The zero-point energy of springs on an infinite diamond chain

Each site has a position x and a momentum p = −i∂/∂x. H is the sum of h over all shifts of the site numbers by multiples of 3. Enclose the ground-state energy per cell, e₀, for
  (a) 2h = p₁² + p₂² + p₃² + 2x₁² + x₂² + x₃² + (x₁ − x₂)² + (x₁ − x₃)² + 4(x₂ − x₃)² + (x₂ − x₄)² + (x₃ − x₄)²
  (b) 2h = p₁² + p₂² + p₃² + x₁² + x₂² + x₃² + 2(x₁ − x₂)² + 2(x₁ − x₃)² + (x₂ − x₃)² + (x₂ − x₄)² + (x₃ − x₄)²
  (c) 2h = p₁² + p₂² + p₃² + x₁² + x₂² + x₃² + (x₁ − x₂)² + (x₁ − x₃)² + (x₂ − x₃)² + (x₂ − x₄)² + (x₃ − x₄)²

Bounds are rounded outwards (lower ones down, upper ones up), and the rounded matrix W has its diagonal lowered where the proof needs it. Percentages come from the rounded numbers as printed.

(a) The potential is xᵀKx/2, with K = {K₁₁ = 6, K₁₂ = −1, K₁₃ = −1, K₂₂ = 7, K₂₃ = −4, K₂₄ = −1, K₃₃ = 7, K₃₄ = −1}, symmetric and periodic, with traces taken per cell. Dropping the springs gives e₀ ≥ 1 + √2/2 ≥ 1.7071, and a product of Gaussians gives e₀ ≤ ½Σ√Kᵢᵢ = √6/2 + √7 ≤ 3.8705. The exact answer is ½ tr √K, so let W be a rounded, symmetric √K. With A = ∇ + Wx and R = K − W², 2H = A†·A + ΣWᵢᵢ + xᵀRx. If R is diagonally dominant then R ⪰ 0, and ½ tr W is a lower bound. The energy of the state exp(−xᵀWx/2) exceeds that by ¼ tr(RW⁻¹), which is at most (tr R)/(4w) if W ⪰ w > 0.

Take W = {W₁₁ = 2.2, W₁₂ = −0.3, W₁₃ = −0.3, W₂₂ = 2.2, W₂₃ = −0.8, W₂₄ = −0.3, W₃₃ = 2.2, W₃₄ = −0.3}.
Then R = {R₁₁ = 0.8, R₁₂ = 0.08, R₁₃ = 0.08, R₁₄ = −0.18, R₂₂ = 1.34, R₂₃ = −0.66, R₂₄ = 0.08, R₂₅ = −0.09, R₂₆ = −0.09, R₃₃ = 1.34, R₃₄ = 0.08, R₃₅ = −0.09, R₃₆ = −0.09}, whose diagonal dominates by 0.12, 0.16, 0.16. So e₀ ≥ 3.3. Gershgorin's discs give w = 0.8, and e₀ ≤ 3.3 + 3.48/(4·0.8) = 4.3875, which does not improve on the earlier upper bound.

Take W = {W₁₁ = 2.25, W₁₂ = −0.25, W₁₃ = −0.25, W₁₄ = −0.05, W₂₂ = 2.35, W₂₃ = −0.85, W₂₄ = −0.25, W₃₃ = 2.35, W₃₄ = −0.25}.
Then R = {R₁₁ = 0.6825, R₁₂ = −0.075, R₁₃ = −0.075, R₁₄ = 0.1, R₁₅ = −0.0125, R₁₆ = −0.0125, R₁₇ = −0.0025, R₂₂ = 0.63, R₂₃ = −0.13, R₂₄ = −0.075, R₂₅ = −0.0625, R₂₆ = −0.0625, R₂₇ = −0.0125, R₃₃ = 0.63, R₃₄ = −0.075, R₃₅ = −0.0625, R₃₆ = −0.0625, R₃₇ = −0.0125}, whose diagonal dominates by 0.1275, 0.075, 0.075. So e₀ ≥ 3.475. Gershgorin's discs give w = 1, and e₀ ≤ 3.475 + 1.9425/(4·1) = 6337/1600 ≤ 3.9607, which does not improve on the earlier upper bound.

Hence 3.475 ≤ e₀ ≤ 3.8705, a gap of 18% of the upper bound on what the springs add (3.8705 − 1.7071 = 2.1634). Numerically (uncertified) e₀ ≈ 3.6853, so the lower bound has 53% of the slack.

(b) Now K = {K₁₁ = 7, K₁₂ = −2, K₁₃ = −2, K₂₂ = 5, K₂₃ = −1, K₂₄ = −1, K₃₃ = 5, K₃₄ = −1}. Without springs, e₀ ≥ 3/2 = 1.5, and a product of Gaussians gives e₀ ≤ ½Σ√Kᵢᵢ = √5 + √7/2 ≤ 3.5590.

Take W = {W₁₁ = 2.3, W₁₂ = −0.5, W₁₃ = −0.5, W₂₂ = 1.9, W₂₃ = −0.3, W₂₄ = −0.2, W₃₃ = 1.9, W₃₄ = −0.2}.
Then R = {R₁₁ = 1.13, R₁₂ = −0.05, R₁₃ = −0.05, R₁₄ = −0.2, R₂₂ = 1.01, R₂₃ = −0.15, R₂₄ = −0.22, R₂₅ = −0.1, R₂₆ = −0.1, R₃₃ = 1.01, R₃₄ = −0.22, R₃₅ = −0.1, R₃₆ = −0.1}, whose diagonal dominates by 0.19, 0.19, 0.19. So e₀ ≥ 3.05. Gershgorin's discs give w = 0.9, and e₀ ≤ 3.05 + 3.15/(4·0.9) = 3.925, which does not improve on the earlier upper bound.

Take W = {W₁₁ = 2.42, W₁₂ = −0.46, W₁₃ = −0.46, W₁₄ = −0.04, W₁₅ = −0.02, W₁₆ = −0.02, W₂₂ = 2.06, W₂₃ = −0.3, W₂₄ = −0.24, W₂₅ = −0.04, W₂₆ = −0.04, W₃₃ = 2.06, W₃₄ = −0.24, W₃₅ = −0.04, W₃₆ = −0.04}.
Then R = {R₁₁ = 0.6012, R₁₂ = −0.1084, R₁₃ = −0.1084, R₁₄ = −0.0456, R₁₅ = 0.0284, R₁₆ = 0.0284, R₁₇ = −0.0112, R₁₈ = −0.0024, R₁₉ = −0.0024, R₂₂ = 0.3904, R₂₃ = −0.04, R₂₄ = −0.052, R₂₅ = 0.0212, R₂₆ = 0.0212, R₂₇ = −0.0288, R₂₈ = −0.008, R₂₉ = −0.008, R₃₃ = 0.3904, R₃₄ = −0.052, R₃₅ = 0.0212, R₃₆ = 0.0212, R₃₇ = −0.0288, R₃₈ = −0.008, R₃₉ = −0.008}, whose diagonal dominates by 0.0476, 0.0136, 0.0136. So e₀ ≥ 3.27. Gershgorin's discs give w = 0.88, and e₀ ≤ 3.27 + 1.382/(4·0.88) ≤ 3.6627, which does not improve on the earlier upper bound.

Hence 3.27 ≤ e₀ ≤ 3.5590, a gap of 14% of the upper bound on what the springs add (3.559 − 1.5 = 2.059). Numerically e₀ ≈ 3.4242, so the lower bound has 53% of the slack.

(c) Now K = {K₁₁ = 5, K₁₂ = −1, K₁₃ = −1, K₂₂ = 4, K₂₃ = −1, K₂₄ = −1, K₃₃ = 4, K₃₄ = −1}. Without springs, e₀ ≥ 3/2 = 1.5, and a product of Gaussians gives e₀ ≤ ½Σ√Kᵢᵢ = 2 + √5/2 ≤ 3.1181.

Take W = {W₁₁ = 2, W₁₂ = −0.3, W₁₃ = −0.3, W₂₂ = 1.7, W₂₃ = −0.3, W₂₄ = −0.3, W₃₃ = 1.7, W₃₄ = −0.3}.
Then R = {R₁₁ = 0.64, R₁₂ = 0.02, R₁₃ = 0.02, R₁₄ = −0.18, R₂₂ = 0.84, R₂₃ = −0.16, R₂₄ = 0.02, R₂₅ = −0.09, R₂₆ = −0.09, R₃₃ = 0.84, R₃₄ = 0.02, R₃₅ = −0.09, R₃₆ = −0.09}, whose diagonal dominates by 0.2, 0.28, 0.28. So e₀ ≥ 2.7. Gershgorin's discs give w = 0.8, and e₀ ≤ 2.7 + 2.32/(4·0.8) = 3.425, which does not improve on the earlier upper bound.

Take W = {W₁₁ = 2.06, W₁₂ = −0.26, W₁₃ = −0.26, W₁₄ = −0.04, W₂₂ = 1.88, W₂₃ = −0.3, W₂₄ = −0.26, W₂₅ = −0.02, W₂₆ = −0.02, W₃₃ = 1.88, W₃₄ = −0.26, W₃₅ = −0.02, W₃₆ = −0.02}.
Then R = {R₁₁ = 0.4828, R₁₂ = −0.0744, R₁₃ = −0.0744, R₁₄ = 0.0296, R₁₅ = −0.0208, R₁₆ = −0.0208, R₁₇ = −0.0016, R₂₂ = 0.2388, R₂₃ = −0.0088, R₂₄ = −0.0744, R₂₅ = −0.0044, R₂₆ = −0.0044, R₂₇ = −0.0208, R₂₈ = −0.0008, R₂₉ = −0.0008, R₃₃ = 0.2388, R₃₄ = −0.0744, R₃₅ = −0.0044, R₃₆ = −0.0044, R₃₇ = −0.0208, R₃₈ = −0.0008, R₃₉ = −0.0008}, whose diagonal dominates by 0.0396, 0.0188, 0.0188. So e₀ ≥ 2.91. Gershgorin's discs give w = 0.94, and e₀ ≤ 2.91 + 0.9604/(4·0.94) = 5951/1880 ≤ 3.1655, which does not improve on the earlier upper bound.

Hence 2.91 ≤ e₀ ≤ 3.1181, a gap of 13% of the upper bound on what the springs add (3.1181 − 1.5 = 1.6181). Numerically e₀ ≈ 3.0262, so the lower bound has 56% of the slack.